Is there a complete gap above band 1 of a centred rectangular lattice with plane group c2mm?

An atom in the infinite continuum has H = −∇² + V with

V = 2 cos x cos y − cos 2x.

The coordinates are the phases bᵢ·r of the conventional cell's reciprocal basis, so ∇² = ∂x² + 2∂y², with energies in units of ħ²b₁²/2m. Reciprocal vectors G = (h, j) have integer entries with h + j even, and |G|² = h² + 2j². Bound Δ = min E₂(k) − max E₁(k), over the whole Brillouin zone of the primitive cell.

Bounds are rounded outwards (lower ones down, upper ones up), and squared distances are rounded up. Percentages and bounds on Δ come from the printed numbers, unless marked “before rounding” or “by slope”.

Term by term, V ≥ v = −(2×1 + 1×1) = −3. Treated as separate oscillators (uncertified), the wells give Δ ≈ 2.8.

well at (in units of π) | per primitive cell | V | curvatures κ | quanta √(2κ) | lowest level
(0, 1) | 1 | −3.00 | 4.00, 6.00 | 2.83, 3.46 | 0.15

Symmetry and time reversal leave 1/4 of the zone, a quadrilateral with corners Γ = (0, 0), (1, 0), (1, 1/4) and (0, 3/4), where |k|² ≤ 9/8. Plane waves up to a cutoff give upper bounds. On the rest H(k) ≥ d(G) = (|G| − |k|max)² − 3. If every d exceeds 2.4, subtracting Σ V|G⟩⟨G|V/(d − 2.4) over them (Schur) gives a lower matrix, whose levels below 2.4 are lower bounds at every k. Where a coarse search puts the edges, the two matrices give:

G² up to | waves | least d | E₁ at (1, 1/20) | E₂ at (1/2, 1/2)
8 | 9 | (√11 − 1.06)² − 3 ≈ 2.1 | ≤ −0.10, no lower bound | ≤ 1.13, no lower bound
19 | 23 | (√24 − 1.06)² − 3 ≈ 11.7 | [−0.2010, −0.1996] | [1.06615, 1.06699]
44 | 51 | (√48 − 1.06)² − 3 ≈ 31.4 | [−0.20049, −0.20048] | [1.06646, 1.06647]

With 51 waves, the symmetry points and corners show that Δ ≤ 1.07 + 0.21 = 1.28:

k | levels for V = 0 | E₁ | E₂
Γ | 0, 3 (×4) | [−0.56, −0.55] | [2.34, 2.35]
(1/2, 1/2) | 3/4 (×2) | [−0.30, −0.29] | [1.06, 1.07]
(1, 0) | 1 (×2) | [−0.21, −0.20] | [1.34, 1.35]
(1, 1/4) | 9/8 (×3) | [−0.21, −0.20] | [1.38, 1.39]

In between, use that H(k) − |k|² is affine in k. Cut the domain into six cells and freeze the lowest state of each centre. Its energy is at least E₁ and convex in k, so the corners prove E₁ ≤ 0.05, as the worst cell keeps the better bound that the same test gave on a larger cell, from which it was cut:

corners | top Ritz value there | bound kept from a larger cell
Γ, (1/2, 1/8), (1/2, 1/2) | −0.44, −0.37, −0.06 | –
Γ, (1/2, 1/2), (0, 3/8) | −0.44, −0.06, −0.37 | –
Γ, (1, 0), (1/2, 1/8) | −0.41, 0.12, −0.38 | 0.05 on Γ, (1, 0), (1, 1/4)
(0, 3/8), (1/2, 1/2), (0, 3/4) | −0.28, −0.19, −0.06 | –
(1/2, 1/8), (1, 0), (1, 1/4) | −0.23, −0.11, −0.11 | –
(1/2, 1/8), (1, 1/4), (1/2, 1/2) | −0.27, −0.05, −0.20 | –

For E₂, cut the domain afresh, and in each cell add to the lower matrix a large multiple of the projector on the centre's lowest state. That has rank one, so the least eigenvalue μ is still at most E₂. For any point c, μ − |k − c|² is concave in k, so its least value at the corners bounds the whole cell. With rounded entries this gives E₂ ≥ 0.91, as the worst cell keeps the better bound that the same test gave on a larger cell, from which it was cut:

corners | μ there | c | squared distance to c | least difference | bound kept from a larger cell
Γ, (1/4, 1/4), (0, 3/8) | 2.30, 1.51, 1.40 | (0, 3/8) | 0.29, 0.10, 0 | 1.40 | –
Γ, (1/2, 1/8), (1/2, 1/2) | 2.29, 1.59, 0.84 | (1/2, 1/2) | 0.75, 0.29, 0 | 0.84 | 0.91 on Γ, (1, 1/4), (1/2, 1/2)
Γ, (1, 0), (1, 1/4) | 2.31, 1.16, 1.18 | (1, 0.1) | 1.02, 0.02, 0.05 | 1.13 | –
(0, 3/8), (1/2, 1/2), (0, 3/4) | 1.35, 1.03, 1.25 | (0.4, 0.55) | 0.23, 0.02, 0.24 | 1.01 | –
(1/4, 1/4), (1/2, 1/2), (0, 3/8) | 1.50, 0.94, 1.43 | (1/2, 1/2) | 0.19, 0, 0.29 | 0.94 | –
(1/2, 1/8), (1, 1/4), (1/2, 1/2) | 1.47, 1.31, 1.02 | (0.56, 0.47) | 0.25, 0.30, 0.01 | 1.01 | –

Conversely, E₁ ≥ −0.20048 at (1, 1/16), found by the bisection below, and E₂ ≤ 1.06647 at (1/2, 1/2), so Δ ≤ 1.26695. The slack is the distance to that, as a share of its size. Now bisect the worst cell repeatedly, each half keeping its parent's bound if that is better. Here the corner values and distances aren't rounded. For comparison, the last column uses only that √(E + 3) has slope at most 1 in k, with at least as many cells.

cells | max E₁ ≤ | min E₂ ≥ | Δ ≥ | slack | time | Δ ≥, by slope
2 + 2 | 0.22 | 0.67 | 0.45 | 64% | 11 ms | −3.43
6 + 6 | 0.05 | 0.91 | 0.86 | 32% | 50 ms | −1.66
24 + 24 | −0.163 | 1.057 | 1.220 | 3.7% | 0.2 s | −0.18
100 + 100 | −0.20026 | 1.06646 | 1.26672 | 0.018% | 0.9 s | 0.74

So 1.26672 ≤ Δ ≤ 1.26695, and the gap is complete. Before rounding, the cutoff's uncertainty in the two levels behind the upper bound makes up under 1% of this interval. Discarding the cells whose bounds rule them out puts the maximum within 0.27 of (1, 1/16) and the minimum within 0.0021 of (1/2, 1/2), up to symmetry, so the gap is indirect. The oscillator estimate is about 2.2 times the gap.

The same proof at other depths gives:

V scaled by | max E₁ | min E₂ | Δ
0.25 | [0.85, 0.86] | [0.86, 0.87] | [0.00, 0.02]
0.5 | [0.53, 0.54] | [0.95, 0.96] | [0.41, 0.43]
0.75 | [0.18, 0.19] | [1.02, 1.03] | [0.83, 0.85]
1 | [−0.20048, −0.20026] | [1.06646, 1.06647] | [1.26672, 1.26695]